Casimir bounds for Cr₁₂ as a 12-site fragment of the face-centred cubic lattice

All 12 sites are Cr³⁺ (s = 3/2). H = Σ J Sᵢ·Sⱼ over 30 bonds (model values, cm⁻¹):
J = 6 on 1–3, 1–6, 1–7, 2–3, 2–6, 2–8, 3–4, 3–5, 3–6, 3–7, 3–8, 3–9, 4–7, 4–9, 5–8, 5–9, 6–7, 6–8, 6–10, 6–11, 7–9, 7–11, 7–12, 8–9, 8–10, 8–11, 9–11, 9–12, 10–11, 11–12
Bound E₀, the lowest of its 1.7×10⁷ energies, by splitting H into solvable pieces.

Bounds, including those in the coupled state's steps, are rounded outwards (lower ones down, upper ones up). Gaps, the slack and its shares come from the printed numbers.

If H is a sum of pieces, E₀ is at least the sum of their lowest eigenvalues. S(A) sums the spins on the sites A, so S(A)² = Σ s(s+1) + 2Σ Sᵢ·Sⱼ. Two such spins of sizes a and b, coupled to c (written a ⊗ b → c), have S(A)·S(B) = [c(c+1) − a(a+1) − b(b+1)]/2. Images are under the 4 symmetries generated by (2 4)(6 7)(8 9)(10 12) and (1 5)(6 8)(7 9).

Minimizing each bond, E₀ ≥ −30×6×(3/2)×(3/2 + 1) = −675. That would need S₃·S(1,2,4…9) = −8×3.75 = −30, below its minimum −19.5.

A star is a site with some of its neighbours. A linear program shares the couplings among stars:
  6 S₃·S(1,2,4…9) ≥ −6×(3/2)×(12 + 1) = −117
  3 S₆·S(1,2,7,8,10,11) ≥ −3×(3/2)×(9 + 1) = −45; likewise S₇·S(1,4,6,9,11,12), S₈·S(2,5,6,9,10,11) and S₉·S(4,5,7,8,11,12)
  3 S₁₁·S(6,9,10,12) ≥ −3×(3/2)×(6 + 1) = −31.5; likewise S₁₁·S(7,8,10,12)
  3 S₆·S(1,2,10) ≥ −3×(3/2)×(9/2 + 1) = −24.75; likewise S₇·S(1,4,12), S₈·S(2,5,10) and S₉·S(4,5,12)
Pairs in several pieces get their full J: 2×3 = 6 on 1–6, 2–6, 6–7, 6–8, 6–10, 6–11, 10–11 (and pairs equivalent by symmetry). So E₀ ≥ −117 − 4×45 − 2×31.5 − 4×24.75 = −459. No weights do better: ⟨Sᵢ·Sⱼ⟩ = −3 on 1–3, 2–6, 10–11; −2.625 on 1–6, 6–10; −2.25 on 2–3, 3–6, 6–7, 6–8, 6–11 (and images) obeys all such inequalities at this energy. But it makes S(1,3,6,7)² = 15 + 2×(−3 − 2×2.625 − 3×2.25) = −15, below its minimum 0.

Adding triangles and tetrahedra:
  3 S(1,3,6,7)² ≥ 0; likewise S(3,5,8,9)²
  6 S₂·S(3,6,8) ≥ −6×(3/2)×(9/2 + 1) = −49.5; likewise S₄·S(3,7,9)
  3 S(6,8,10,11)² ≥ 0; likewise S(7,9,11,12)²
Subtract the squares' s(s+1) terms, 48×3.75 = 180. So E₀ ≥ −2×49.5 − 180 = −279. Bicliques such as S(3,6)·S(1,2,7,8) gain nothing.

S(A)², S(B)² and S(A)·S(B) commute, so mixed pieces are solvable too, bonded or not:
  6 S₁·S(3,6,7) + 1.8 S(3,6,7)² is least at 3/2 ⊗ 5/2 → 1: 6×(−5.25) + 1.8×8.75 = −15.75 [2 images]
  6 S₂·S(3,6,8) + 1.2 S(3,6,8)² is least at 3/2 ⊗ 7/2 → 2: 6×(−6.75) + 1.2×15.75 = −21.6 [2 images]
  6 S₁₀·S(6,8,11) + 1.8 S(6,8,11)² is least at 3/2 ⊗ 5/2 → 1: 6×(−5.25) + 1.8×8.75 = −15.75 [2 images]
  1.2 S(6,7,11)² ≥ 1.2×(1/2)×(3/2) = 0.9; likewise S(8,9,11)²
Pairs in several pieces get their full J: 3.6 + 2.4 = 6 on 3–6, 6–7, 6–8, 6–11 (and pairs equivalent by symmetry). Subtract the squares' s(s+1) terms, 36×3.75 = 135. So E₀ ≥ −2×15.75 − 2×21.6 − 2×15.75 + 2×0.9 − 135 = −239.4.

Any state's mean energy bounds E₀ from above. A collinear state with 6, 7, 8, 9 down frustrates 1–3, 2–3, 3–4, 3–5, 6–7, 6–8, 7–9, 8–9, 10–11, 11–12 and gives −20×13.5 + 10×13.5 = −135. In a coupled state Sᵢ acts as gᵢS(A) (projection theorem), with g = 1 at first. Joining A to B adds the energy K times the product S(A)·S(B), where K = Σ J gᵢgⱼ over the bonds between them:
  Align S(2,5) to 3: g = 1/2.
  Align S(3,6) to 3: g = 1/2, inner bonds 6×2.25 = 13.5.
  Align S(7,9,10) to 9/2: g = 1/3, inner bonds 6×2.25 = 13.5.
  Align S(8,12) to 3: g = 1/2.
  S₄ with S(7,9,10), 3/2 ⊗ 9/2 → 3: product (12 − 3.75 − 24.75)/2 = −8.25, K = 2×6×(1/3) = 4, energy −33; g scales by (3.75 − 8.25)/12 = −3/8 and 11/8.
  S(4,7,9,10) with S₁₁, 3 ⊗ 3/2 → 5/2: product (8.75 − 12 − 3.75)/2 = −3.5, K = 3×6×(11/24) = 8.25, energy −28.875; g scales by (12 − 3.5)/8.75 = 34/35 and 1/35.
  S(2,5) with S(4,7,9,10,11), 3 ⊗ 5/2 → 11/2: product (35.75 − 12 − 8.75)/2 = 7.5, K = 6×(187/420)×(1/2) = 187/140, energy 561/56; g scales by (12 + 7.5)/35.75 = 6/11 and 5/11.
  S(2,4,5,7,9,10,11) with S(8,12), 11/2 ⊗ 3 → 5/2: product (8.75 − 35.75 − 12)/2 = −19.5, K = 2×6×(3/11)×(1/2) + 4×6×(17/84)×(1/2) + 2×6×(1/77)×(1/2) = 29/7, energy −1131/14; g scales by (35.75 − 19.5)/8.75 = 13/7 and −6/7.
  S₁ with S(2,4,5,7…12), 3/2 ⊗ 5/2 → 4: product (20 − 3.75 − 8.75)/2 = 3.75, K = 6×(221/588) = 221/98, energy 3315/392; g scales by (3.75 + 3.75)/20 = 3/8 and 5/8.
  S(1,2,4,5,7…12) with S(3,6), 4 ⊗ 3 → 1: product (2 − 20 − 12)/2 = −15, K = 2×6×(3/8)×(1/2) + 3×6×(195/616)×(1/2) + 6×(−3315/17248)×(1/2) + 4×6×(1105/4704)×(1/2) + 2×6×(−15/56)×(1/2) + 6×(65/4312)×(1/2) > 5.77939, energy < −86.690.
So E₀ ≤ 2×13.5 − 33 − 28.875 + 561/56 − 1131/14 + 3315/392 − 86.690 < −183.87, with S = 1.

method | certified E₀ | relative gap to −206.03
30 bonds | ≥ −675.00 | 228%
+ 808 stars | ≥ −459.00 | 123%
+ 32 triangles and tetrahedra | ≥ −279.00 | 35%
+ 108 bicliques | ≥ −279.00 | 35%
8 pieces as above | ≥ −239.40 | 16%
best mixed pieces found on pairs, ≤ 6 connected sites, stars or bicliques (0.3 s) | ≥ −232.00 | 13%
SDP, ⟨O†O⟩ ≥ 0 for O linear in the spins (25 moments, <0.1 s) | ≥ −266.14 | 29%
SDP, O quadratic (660 moments, 0.6 s) | ≥ −212.52 | 3.2%
collinear | ≤ −135.00 | 34%
coupled | ≤ −183.87 | 11%
matrix-product state (80 multiplets kept, S = 2, 4 s) | ≤ −206.03 | 0

Uncertified ⟨Sᵢ·Sⱼ⟩, averaged over images, in the matrix-product state (coupled state in brackets): −2.62 (−2.59) on 1–3, −1.26 (−0.60) on 1–6, −1.76 (−0.47) on 2–3, −2.41 (−2.63) on 2–6, 0.75 (0.18) on 3–6, −1.39 (−1.87) on 6–7, 1.77 (2.13) on 6–8, −2.22 (−1.92) on 6–10, −1.23 (−0.86) on 6–11, −0.44 (−0.87) on 10–11. The last split's slack, −206.03 + 239.4 = 33.37, divides among its pieces by how far their means in that state (from unrounded correlations) exceed their minima:
piece | mean | minimum | share with images
6 S₁·S(3,6,7) + 1.8 S(3,6,7)² | −10.16 | −15.75 | 34%
6 S₁₀·S(6,8,11) + 1.8 S(6,8,11)² | −11.5 | −15.75 | 25%
6 S₂·S(3,6,8) + 1.2 S(3,6,8)² | −18.1 | −21.6 | 21%
1.2 S(6,7,11)² | 4.3 | 0.9 | 20%